Diamagnetism and the Landau bound combined

(a) A particle in the plane has H = Π² + V, where Π = p − A and ħ = 2m = 1. The field curl A is B = 6r + 6, and V = 4r² − 1/(2r). Enclose its lowest energy E₀ over all angular momenta.
(b) As in (a), with V = 4r² − 1/r.
(c) As in (a), with V = 4r² − 2/r.

Bounds are rounded outwards (lower ones down, upper ones up). Gaps and percentages come from the rounded numbers as printed.

(a) As [Π₁, Π₂] = iB, Π² − B is a square. By the diamagnetic inequality also Π² ≥ div W − W² for any radial field W, with div W = W′ + W/r. Mixing them in shares θ and 1 − θ gives H ≥ U = V + θB + (1 − θ)(div W − W²).

θ = 0 with W = 3r/2 + 1/2 has
  U = 4r² − 1/(2r) + (−9r²/4 − 3r/2 + 11/4 + 1/(2r)) = 7r²/4 − 3r/2 + 11/4
  U − 17/7 = 7r²/4 − 3r/2 + 9/28 = (7/4)(r − 3/7)² ≥ 0
so E₀ ≥ 17/7 > 2.42.

θ = 2/3 with W = 10r/3 + 5/3 has
  U = 4r² − 1/(2r) + (2/3)(6r + 6) + (1/3)(−100r²/9 − 100r/9 + 35/9 + 5/(3r)) = 8r²/27 + 8r/27 + 143/27 + 1/(18r)
  r(U − 151/27) = 8r³/27 + 8r²/27 − 8r/27 + 1/18 = (r − 1/3)²(8r/27 + 40/81) + 1/1458 ≥ 0
so E₀ ≥ 151/27 > 5.59.

Upper bound. Take A azimuthal, of size 2r² + 3r. Radial states see the potential 4r⁴ + 12r³ + 13r² − 1/(2r). The state ψ = e^(−a²r²/2) has ⟨rⁿ⁺²⟩/⟨rⁿ⟩ = (n + 2)/(2a²) and ⟨r⟩ = √π/(2a), and kinetic energy a². So ⟨H⟩ = a² + 8/a⁴ + 9√π/a³ + 13/a² − √π·a/2, which has a minimum near a = 2.38, and a = 7/3 gives E₀ ≤ 49/9 + 648/2401 + 243√π/343 + 117/49 − 7√π/6 < 7.29.

So 5.59 ≤ E₀ ≤ 7.29, a gap of 20% of ⟨Π²⟩ (8.71). Numerically (uncertified) E₀ ≈ 7.260. On the same scale the lower bounds 2.42 and 5.59 miss it by 56% and 19%, and the upper by 0.34%.

(b) θ = 0 with W = r + 1 has
  U = 4r² − 1/r + (−r² − 2r + 1 + 1/r) = 3r² − 2r + 1
  U − 2/3 = 3r² − 2r + 1/3 = 3(r − 1/3)² ≥ 0
so E₀ ≥ 2/3 > 0.66.

θ = 1/2 with W = 2r + 2 has
  U = 4r² − 1/r + (1/2)(6r + 6) + (1/2)(−4r² − 8r + 2/r) = 2r² − r + 3
  U − 23/8 = 2r² − r + 1/8 = 2(r − 1/4)² ≥ 0
so E₀ ≥ 23/8 > 2.87.

Upper bound. Take A azimuthal, of size 2r² + 3r. Radial states see the potential 4r⁴ + 12r³ + 13r² − 1/r. The state ψ = e^(−a²r²/2) has ⟨rⁿ⁺²⟩/⟨rⁿ⟩ = (n + 2)/(2a²) and ⟨r⟩ = √π/(2a), and kinetic energy a². So ⟨H⟩ = a² + 8/a⁴ + 9√π/a³ + 13/a² − √π·a, which has a minimum near a = 2.50, and a = 5/2 gives E₀ ≤ 25/4 + 128/625 + 72√π/125 + 52/25 − 5√π/2 < 5.13.

So 2.87 ≤ E₀ ≤ 5.13, a gap of 25% of ⟨Π²⟩ (9.10). Numerically (uncertified) E₀ ≈ 5.000. On the same scale the lower bounds 0.66 and 2.87 miss it by 48% and 23%, and the upper by 1.4%.

(c) θ = 0 with W = r + 2 has
  U = 4r² − 2/r + (−r² − 4r − 2 + 2/r) = 3r² − 4r − 2
  U + 10/3 = 3r² − 4r + 4/3 = 3(r − 2/3)² ≥ 0
so E₀ ≥ −10/3 > −3.34.

θ = 1/4 with W = r + 8/3 has
  U = 4r² − 2/r + (1/4)(6r + 6) + (3/4)(−r² − 16r/3 − 46/9 + 8/(3r)) = 13r²/4 − 5r/2 − 7/3
  U + 17/6 = 13r²/4 − 5r/2 + 1/2 = (25/8)(r − 2/5)² + r²/8 ≥ 0
so E₀ ≥ −17/6 > −2.84.

Upper bound. Take A azimuthal, of size 2r² + 3r. Radial states see the potential 4r⁴ + 12r³ + 13r² − 2/r. Take ψ = (1 + 5r)φ with φ = e^(−5r), so that ψ′/φ = −25r. Averaging over the normalized φ², ⟨rⁿ⁺¹⟩/⟨rⁿ⟩ = (n + 2)/10, so ⟨1/r⟩ = 10, ⟨r⟩ = 1/5, ⟨r²⟩ = 3/50, ⟨r³⟩ = 3/125, ⟨r⁴⟩ = 3/250, ⟨r⁵⟩ = 9/1250 and ⟨r⁶⟩ = 63/12500. Then
  norm = ⟨25r² + 10r + 1⟩ = 3/2 + 2 + 1 = 9/2
  kinetic = ⟨625r²⟩ = 75/2
  potential = ⟨100r⁶ + 340r⁵ + 449r⁴ + 142r³ + 13r² − 50r − 20 − 2/r⟩ = 63/125 + 306/125 + 1347/250 + 426/125 + 39/50 − 10 − 20 − 20 = −4684/125
and E₀ ≤ (75/2 − 4684/125)/(9/2) = 7/1125 < 0.007.

So −2.84 ≤ E₀ ≤ 0.007, a gap of 26% of ⟨Π²⟩ (10.8). Numerically (uncertified) E₀ ≈ −0.232. On the same scale the lower bounds −3.34 and −2.84 miss it by 29% and 24%, and the upper by 2.2%.